Relaxation rate of a kinetically constrained three-state chain

In equilibrium the sites of an infinite chain independently hold 0, 1 or 2, with probabilities 1/6, 1/2 and 1/3. Site i is redrawn at rate 1 in the surroundings 0·1, 0·2, 1·0, 1·1, 2·0, 2·2 and at rate 2 in the surroundings 1·2, 2·1 (the dot is site i), and is frozen otherwise. Bound the generator's gap Δ.

All bounds are rounded outwards (lower ones down, upper ones up). The percentage width comes from the printed bounds.

Minus the generator is H = Σhᵢ, where hᵢ = g(1 − average over site i), and the rate g depends on the context, which is written with a dot for that site. A site with 1 on its right is always mobile, so that string can spread to free any site, and only constants are invariant.

On 2 free sites (in parentheses) between fixed ones, the slowest blocks of H are
0(00,01,02,10,11,12,20,21,22)1 (and 1 more with this spectrum): [[5,−3,−2,0,0,0,0,0,0], [−1,8,−2,0,−3,0,0,−2,0], [−1,−3,9,0,0,−3,0,0,−2], [0,0,0,5,−3,−2,0,0,0], [0,−1,0,−1,6,−2,0,−2,0], [0,0,−1,−1,−3,7,0,0,−2], [0,0,0,0,0,0,10,−6,−4], [0,−1,0,0,−3,0,−2,10,−4], [0,0,−1,0,0,−3,−2,−6,12]]/6, characteristic polynomial x(3x − 2)(x − 2)(6x² − 12x + 5)(6x² − 20x + 15)(3x² − 12x + 10), eigenvalues 0, (6 − √6)/6, 2/3, (10 − √10)/6, (6 − √6)/3, …
0(00,01,02,10,11,12,20,21,22)2 (and 1 more with this spectrum): [[5,−3,−2,0,0,0,0,0,0], [−1,8,−2,0,−3,0,0,−2,0], [−1,−3,9,0,0,−3,0,0,−2], [0,0,0,10,−6,−4,0,0,0], [0,−1,0,−2,9,−4,0,−2,0], [0,0,−1,−2,−6,11,0,0,−2], [0,0,0,0,0,0,5,−3,−2], [0,−1,0,0,−3,0,−1,7,−2], [0,0,−1,0,0,−3,−1,−3,8]]/6, characteristic polynomial x(x − 2)(6x² − 12x + 5)(2x² − 8x + 7)(12x³ − 48x² + 57x − 20), eigenvalues 0, (6 − √6)/6, 0.643, 1.20, (4 − √2)/2, …

A short certificate, checked exactly, is M = {h₁,h₂} + ΣᵢΣ_P aᵢ(P) g(P) Pᵢ ≥ 0, where h = Σg(P) P, with one projector P for each context:
context | g | a₁, a₂ | g − Σa
0·1, 0·2 | 1 | 0.45, 0.37 | 0.18
1·0, 2·0 | 1 | 0.37, 0.45 | 0.18
1·1, 2·2 | 1 | 0.4, 0.42 | 0.18
1·2 | 2 | 0.9, 0.92 | 0.18
2·1 | 2 | 1, 0.82 | 0.18
The anticommutators have total weight 1 at distance 1, as in H², and farther terms commute and have products ≥ 0. So the translates of M add up to at most H² − 0.18H, and Δ ≥ 0.18.

Upper bounds. A test function Σₓe^(ikx)uₓ gives Δ ≤ f/S, its Dirichlet form over its variance, per site. Below, [w] is 1 where the string w occurs and 0 elsewhere. For u = [000] at k = 0, f sums probability × rate × |change|² over one direction of each move that contributes: 00(1→0)1 1/144 × 1/6 × 1; 00(1→0)2 1/216 × 1/6 × 1; 00(2→0)1 1/216 × 1/6 × 1; 00(2→0)2 1/324 × 1/6 × 1; 1(1→0)00 1/144 × 1/6 × 1; 1(2→0)00 1/216 × 1/6 × 1; 2(1→0)00 1/216 × 1/6 × 1; 2(2→0)00 1/324 × 1/6 × 1. S is the Fourier sum of the covariances at all distances. The best few distinct bounds from each length of string, with k the best multiple of π/2 or π/3 for each u:
u | mean | covariance at distance 0, 1, … | k | S | f | Δ ≤
[0] | 1/6 | 5/36 | 0 | 5/36 | 235/1296 | 47/36
[00] | 1/36 | 35/1296, 5/1296 | 0 | 5/144 | 25/648 | 10/9
[11] | 1/4 | 3/16, 1/16 | 0 | 5/16 | 11/24 | 22/15
[000] | 1/216 | 215/46656, 35/46656, 5/46656 | 0 | 295/46656 | 25/3888 | 60/59
[101] | 1/24 | 23/576, −1/576, 1/576 | π | 3/64 | 5/72 | 40/27
Optimizing u on 1, 2, 3, 4, 5 sites (2, 6, 18, 54, 162 parameters, 0.1 s) gives Δ ≤ 47/36, 1.04, 0.851, 0.763, 0.711 at k = 0.

Lower bounds. Let εₘ be the least nonzero level of m consecutive terms with the worst fixed boundary. Terms more than 1 apart commute, so their products are ≥ 0, and ‖h‖ ≤ 2. Squaring the block and adding its translates, as Knabe did, then gives Δ ≥ (mεₘ − 2)/(m − 1), which no length below makes positive. Gosset and Mozgunov's weights j(m + 1 − j) on the terms give (35/32)(ε₅ − 2/7) at m = 5. More flexibly, a semidefinite program makes Σᵢⱼhᵢhⱼ/(m − |i − j|) − γΣhᵢ/m + Y⊗1 − 1⊗Y ≥ 0 on the block, where Y acts on the excited states of m − 1 terms, within each class of strings that they connect. Over all translates Y cancels and only distant products are missing, so H² ≥ γH and Δ ≥ γ.
m | largest matrix | εₘ ≥ | that boundary | Gosset–Mozgunov | unknowns in Y | γ | seconds
2 | 9 | 0.5917 | 0…1 | none | 24 | 0.189 | 0.06
3 | 27 | 0.4667 | 0…1 | none | 316 | 0.276 | 0.2
4 | 81 | 0.4041 | 0…1 | 0.00488 | 3133 | 0.286 | 9.9
5 | 243 | 0.3696 | 0…1 | 0.0917 | – | not run | 0.3

What mattered at m = 3. Each version of that inequality is limited by a worst block state (uncertified), whose products at distance 0, 1, … add up to about the best γ, in units of its energy. With Y = 0 it has 25, 50, 25% of its energy on successive terms (averaged over degenerate states), whereas Y forces equal shares.
version | % of its energy in the leading contexts | products by distance | γ
Y = 0 | 0·2: 27, 2·0: 27, 0·1: 22, 1·0: 22, the rest: 2 | 1.009, −0.815, 0.011 | 0.205
no products beyond distance 1 | 0·1: 29, 1·0: 29, 0·2: 19, 2·0: 19, the rest: 4 | 1.020, −0.783 | 0.236
full | 0·1: 29, 1·0: 29, 0·2: 20, 2·0: 20, the rest: 2 | 1.008, −0.741, 0.010 | 0.276

So 0.286 ≤ Δ ≤ 0.711, a width of 60% of the upper bound.